Energy bounds for the spin-3/2 Heisenberg chain with silver-mean bonds

An infinite chain has spins Sₙ of length 3/2 (ħ = 1). A bond of type A adds −0.5 Sₙ·Sₙ₊₁ to H, and one of type B adds Sₙ·Sₙ₊₁. The letters are those of the infinite word that A → AAB, B → A generates. Bound the ground-state energy per site, e.

Bounds are rounded outwards (lower ones down, upper ones up). Gaps come from the printed bounds.

The word begins AABAABAAABAABAAABAABAABA. The letter counts transform by [[2, 1], [1, 0]], with leading eigenvalue 1 + √2, so A and B have frequencies √2/2 and (2 − √2)/2. Counting longer words in the substituted ones gives theirs likewise. Share each term equally among the windows of three spins that hold it. H is the sum of the windows' operators, so e is at least the mean of their lowest levels.

bonds | frequency | operator | lowest level
AA | −1 + √2 | −0.25 S₁·S₂ − 0.25 S₂·S₃ | −1.125
AB | (2 − √2)/2 | −0.25 S₁·S₂ + 0.5 S₂·S₃ | −2.2053
BA | (2 − √2)/2 | 0.5 S₁·S₂ − 0.25 S₂·S₃ | −2.2053

So e ≥ −1.7579.

On four spins equal shares give −1.7403. Shares may depend on the word, if they still add up along the chain. These optimized and rounded ones do better:

bonds | frequency | operator | lowest level
AAA | (−4 + 3√2)/2 | −0.1 S₁·S₂ − 0.3 S₂·S₃ − 0.1 S₃·S₄ | −1.125
AAB | (2 − √2)/2 | −0.1 S₁·S₂ − 0.4 S₂·S₃ + 0.5 S₃·S₄ | −2.7149
ABA | (2 − √2)/2 | 0 | 0
BAA | (2 − √2)/2 | 0.5 S₁·S₂ − 0.4 S₂·S₃ − 0.1 S₃·S₄ | −2.7149

So e ≥ −1.7269.

From above, cut the chain into blocks in symmetrized ground states, so that cut bonds average to zero. For example, open blocks have ground energies −1.125 for A, −3.750 for B, −3.375 for AAA, −5.498 for AAB and −5.431 for ABA. Optimized cuts give e ≤ −1.234 for blocks of up to 2 spins, −1.450 for 4, −1.532 for 6 and −1.569 for 8. With up to six, the main blocks are ABAAB (25% of the spins), BAABA (25%) and BAAAB (19%). After 8 substitutions A and B become blocks of 1393 and 577 spins that tile the chain with the frequencies of A and B. On them, matrix-product states of bond dimension 16 have energies of at most −2346.61 and −969.32, so the mean energy over the mean length gives e ≤ −1.683.

In the optimized lower bounds below, each window may pass to the next any operator on their common spins, which can beat the shares printed above. A gap is the distance to −1.683, as a fraction of |e| ≈ 1.683.

spins | words | equal shares | gap | optimized | gap | time
3 | 3 | −1.7579 | 4.5% | −1.7579 | 4.5% | 0.2 s
4 | 4 | −1.7403 | 3.4% | −1.725 | 2.5% | 0.5 s
5 | 5 | −1.7266 | 2.6% | −1.710 | 1.6% | 2 s

Hence −1.710 ≤ e ≤ −1.683. The lower bound comes from the optimized windows of five spins in this table, by a separate certificate that is not printed.